Temple's bound with a proved gap for a nine-site piece of the triangular lattice in the Hubbard model

The sites, with one orbital each, lie on a triangular grid:

           1
 2   3   4
   5       6
     7   8   9

The 11 nearest-neighbour bonds are 2–3–4, 7–8–9, 1–4, 2–5, 3–5, 4–6, 5–7, 6–8 and 6–9. The Hamiltonian is H = −t Σ hᵢⱼ + Σ εᵢnᵢ + U Σ nᵢ↑nᵢ↓, where hᵢⱼ = Σσ (c†ᵢσ cⱼσ + h.c.) hops along a bond. Here t = −1 and U = 2, so energies are in units of |t|. The site energy εᵢ is 3 on sites 3 and 6, and 0 elsewhere.

With five electrons and total spin 1/2, this finite lattice model has 1,890 multiplets, with energies E₀ ≤ E₁ ≤ …. We bound E₀ from both sides, using only products of the Hamiltonian with vectors.

Bounds are rounded outwards: lower ones (including Temple's ρ) down, and upper ones (the mean energies) up. Differences and percentages come from the printed numbers.

Temple's inequality says that a state with mean energy m and variance σ² gives E₀ ≥ m − σ²/(ρ − m), provided that m < ρ ≤ E₁. It follows from ⟨(H − E₀)(H − ρ)⟩ ≥ 0. A Ritz value for E₁ is an upper bound, so it can't serve as ρ. But the repulsion is positive, so no level Eⱼ falls as U grows, and at U = 0 all are known. The one-electron levels are −1.7696, −1.3144, −1, −0.2158, 0.2679, 0.6510, 1.4614, 3.7321 and 4.1874. Listing their occupations from the lowest up, the free doublets begin:

level | occupations | energy
E₀ | 221 | −7.1680
E₁ | 212 | −6.8536
E₂ | 122 | −6.3984
E₃ | 2201 | −6.3838
E₄–E₅ | 2111 | −6.0694
E₆ | 22001 | −5.9001
E₇ | 2021 | −5.7550
E₈–E₉ | 1211 | −5.6142

The free E₁ gives ρ = −6.854, but at U = 2 the best trial state has m = −5.908572, which is above it. So start from E₈ ≥ −5.615 and raise U in steps, with the start and the steps planned from the numerical low spectrum up to the final U. Eⱼ ≥ x means that at most j levels lie below x, so finding i of them in a window under x leaves at most j − i below the window, there and at all larger U. Residuals verify each value to 10⁻⁴ (0.09 s in all, without the planning).

U | known | eigenvalues found below that | conclusion
0.1 | E₈ ≥ −5.615 | −5.6501 | E₇ ≥ −5.651
0.3 | E₇ ≥ −5.651 | −5.6655 | E₆ ≥ −5.666
0.45 | E₆ ≥ −5.666 | −5.6996 | E₅ ≥ −5.700
0.6 | E₅ ≥ −5.700 | −5.7160 | E₄ ≥ −5.717
0.85 | E₄ ≥ −5.717 | −5.7223 | E₃ ≥ −5.723
1 | E₃ ≥ −5.723 | −5.732903 | E₂ ≥ −5.734
1.65 | E₂ ≥ −5.734 | −5.7610 | E₁ ≥ −5.762

So ρ = −5.762 is valid at U = 2, whereas such a chain from E₆ or E₇ is estimated to end near −6.09 or −6.00. The trial states are Lanczos vectors grown from the free ground doublet, which has Σ⟨nᵢ↑nᵢ↓⟩ = 0.098 + 2×0.032 + 2×0.002 + 0.302 + 2×0.133 + 0.112 = 0.846, and so m ≈ −7.1680 + 2×0.846. The tridiagonal matrix begins with −5.48, −0.21, 1.93, 3.22, 4.75 on its diagonal and 1.38, 2.48, 4.17, 4.74 beside it. Lehmann's bound is Temple's for the vector of the same Krylov space that makes it highest. Widths are shares of the 0.434 that m gains in all.

Lanczos steps | m ≥ E₀ | σ² | ρ − m | Temple | width | Lehmann | width
0 | −5.475 | 1.91 | −0.287 | no bound | – | no bound | –
1 | −5.8172 | 0.352 | 0.0552 | −12.2 | 1471% | −11.8 | 1379%
2 | −5.8688 | 0.130 | 0.1068 | −7.09 | 281% | −6.77 | 208%
3 | −5.888 | 0.0668 | 0.126 | −6.42 | 123% | −6.21 | 74%
4 | −5.897 | 0.0362 | 0.135 | −6.17 | 63% | −6.04 | 33%
6 | −5.905 | 0.0128 | 0.143 | −5.995 | 21% | −5.943 | 8.8%
8 | −5.9078 | 0.00316 | 0.1458 | −5.930 | 5.1% | −5.919 | 2.6%
10 | −5.9084 | 0.000607 | 0.1464 | −5.9126 | 0.97% | −5.9107 | 0.53%
12 | −5.90854537 | 0.0001443 | 0.14654537 | −5.90954 | 0.23% | −5.90905 | 0.12%
15 | −5.908572 | 0.0000143 | 0.146572 | −5.908670 | 0.023% | −5.908623 | 0.012%

Taking E₀ ≈ −5.908572, after four steps the upper bound is off by 0.012 and Temple's by 0.26. The inequality allows the admixed states to sit at ρ, 0.147 above E₀, while their typical excitation energy σ²/(m − E₀) is 0.0362/0.012 ≈ 3.0. The numerical E₁ ≈ −5.601 in place of ρ would narrow Temple's last bracket by a factor of 2.10. Temple's last bound is −5.908670, and Lehmann's best gives −5.908623 ≤ E₀ ≤ −5.908572. This doublet is nondegenerate, with the next at least 0.146572 higher.